The Neumann gap of a polyomino of 26 squares

· · A B C D E
· F G H I J ·
K L M N O P ·
Q R S T U V ·
W X Y Z · · ·

With ∂ψ/∂n = 0 on the boundary of these 26 unit squares, the continuum −∇² has λ₁ = 0. Bound λ₂. How good are the upper bounds from its area and moments?

Bounds are rounded outwards (lower ones down, upper ones up). Widths and ratios come from the printed bounds.

Let m be the mean of ψ on a square. Over adjacent pairs, Σ(m − m′)² ≤ ∫|∇ψ|², and the variance within the squares is at most ∫|∇ψ|²/π². Adding the variances between and within them gives 1/λ₂ ≤ 1/a + 1/π², where a is the gap of the squares' graph Laplacian.

Dropping AG, CI, DJ, FL, GM, IO, JP, QR, RS, ST, TU, UV, WX, XY and YZ leaves a tree. Join every pair of squares by its path. By Cauchy–Schwarz, 26/a is at most the largest total length of the paths through one link.

link | smaller side | sizes | each side's summed distances to it | total length
HN | ABCDEFGHIJ | 10, 16 | 18, 38 | 10×16 + 16×18 + 10×38 = 828
MN | KLMQRSWXY | 9, 17 | 18, 39 | 9×17 + 17×18 + 9×39 = 810
LM | KLQRWX | 6, 20 | 9, 59 | 6×20 + 20×9 + 6×59 = 654
BH | ABCDE | 5, 21 | 7, 60 | 5×21 + 21×7 + 5×60 = 552
NO | OPUV | 4, 22 | 4, 58 | 4×22 + 22×4 + 4×58 = 408
BC | CDE | 3, 23 | 3, 82 | 3×23 + 23×3 + 3×82 = 384
KL | KQW | 3, 23 | 3, 82 | 3×23 + 23×3 + 3×82 = 384
CD | DE | 2, 24 | 1, 105 | 2×24 + 24×1 + 2×105 = 282
KQ | QW | 2, 24 | 1, 105 | 2×24 + 24×1 + 2×105 = 282
LR | RX | 2, 24 | 1, 85 | 2×24 + 24×1 + 2×85 = 242
OP | PV | 2, 24 | 1, 81 | 2×24 + 24×1 + 2×81 = 234
MS | SY | 2, 24 | 1, 71 | 2×24 + 24×1 + 2×71 = 214
GH | FG | 2, 24 | 1, 69 | 2×24 + 24×1 + 2×69 = 210
HI | IJ | 2, 24 | 1, 69 | 2×24 + 24×1 + 2×69 = 210
NT | TZ | 2, 24 | 1, 63 | 2×24 + 24×1 + 2×63 = 198
DE | E | 1, 25 | 0, 129 | 25 + 129 = 154
QW | W | 1, 25 | 0, 129 | 25 + 129 = 154
RX | X | 1, 25 | 0, 109 | 25 + 109 = 134
PV | V | 1, 25 | 0, 105 | 25 + 105 = 130
SY | Y | 1, 25 | 0, 95 | 25 + 95 = 120
FG | F | 1, 25 | 0, 93 | 25 + 93 = 118
IJ | J | 1, 25 | 0, 93 | 25 + 93 = 118
AB | A | 1, 25 | 0, 87 | 25 + 87 = 112
TZ | Z | 1, 25 | 0, 87 | 25 + 87 = 112
OU | U | 1, 25 | 0, 83 | 25 + 83 = 108

So a ≥ 13/414 and λ₂ ≥ 0.0313. The full Laplacian has the diagonal (2, 3, 3, 3, 1, 2, 4, 4, 4, 3, 2, 4, 4, 4, 4, 3, 3, 4, 4, 4, 3, 2, 2, 3, 3, 2). With 0.213 taken off it, the pivots are 1.79, 2.23, 2.34, 2.36, 0.363, 1.79, 2.49, 2.52, 2.46, 0.904, 1.79, 2.46, 2.36, 2.03, 1.23, −3.67, 2.14, 2.89, 3.47, 3.78, 2.81, 1.54, 1.14, 0.929, 0.734, 0.031. Only P's is negative, so a > 0.213 and λ₂ ≥ 0.208. From above, try a bilinear ψ with these corner values:

  ·   ·   3   5  11  17  22  24
  ·  −7  −2   4  10  16  20  24
−16 −11  −6   0   7  12  14   ·
−17 −15 −10  −4   3   9  11   ·
−19 −17 −13  −8  −2   7  10   ·
−20 −18 −14  −9  −7   ·   ·   ·

Summed from A to Z, ∫|∇ψ|² = (166 + 222 + 222 + 136 + 64 + 246 + 312 + 328 + 256 + 208 + 120 + 246 + 312 + 390 + 256 + 78 + 48 + 160 + 256 + 376 + 420 + 52 + 30 + 102 + 156 + 166)/6 = 888, ∫ψ² = (304 + 2136 + 6672 + 12724 + 18256 + 1644 + 192 + 1156 + 4684 + 8752 + 7890 + 4092 + 1056 + 276 + 2290 + 4800 + 10428 + 6886 + 2884 + 460 + 858 + 3106 + 12336 + 8700 + 4434 + 1600)/36 = 10718/3 and ∫ψ = −1/2. Without its mean, ψ gives λ₂ ≤ 0.249. On triangles of diameter h, Crouzeix–Raviart elements with Liu's correction, and conforming linear ones, give these lower and upper bounds:

h | edges | lower | upper | width/upper | time
1 | 168 | 0.222 | 0.248 | 10% | 10 ms
1/2 | 648 | 0.2294 | 0.2383 | 3.7% | 30 ms
1/4 | 2544 | 0.2319 | 0.2353 | 1.4% | 60 ms
1/8 | 10080 | 0.2329 | 0.2342 | 0.56% | 0.5 s (also bounding λ₃ to λ₆)

From the picture's lower left corner, the centroid is (42/13, 33/13), the variances of x and y are 1507/507 and 958/507, and their covariance is 657/676. So 3x + 2y, less its mean, gives λ₂ ≤ 0.283, which is 1.2 times the table's 0.2342. The disc of equal area (Szegő–Weinberger) gives 1.8412²π/26 ≤ 0.410, or 1.8 times.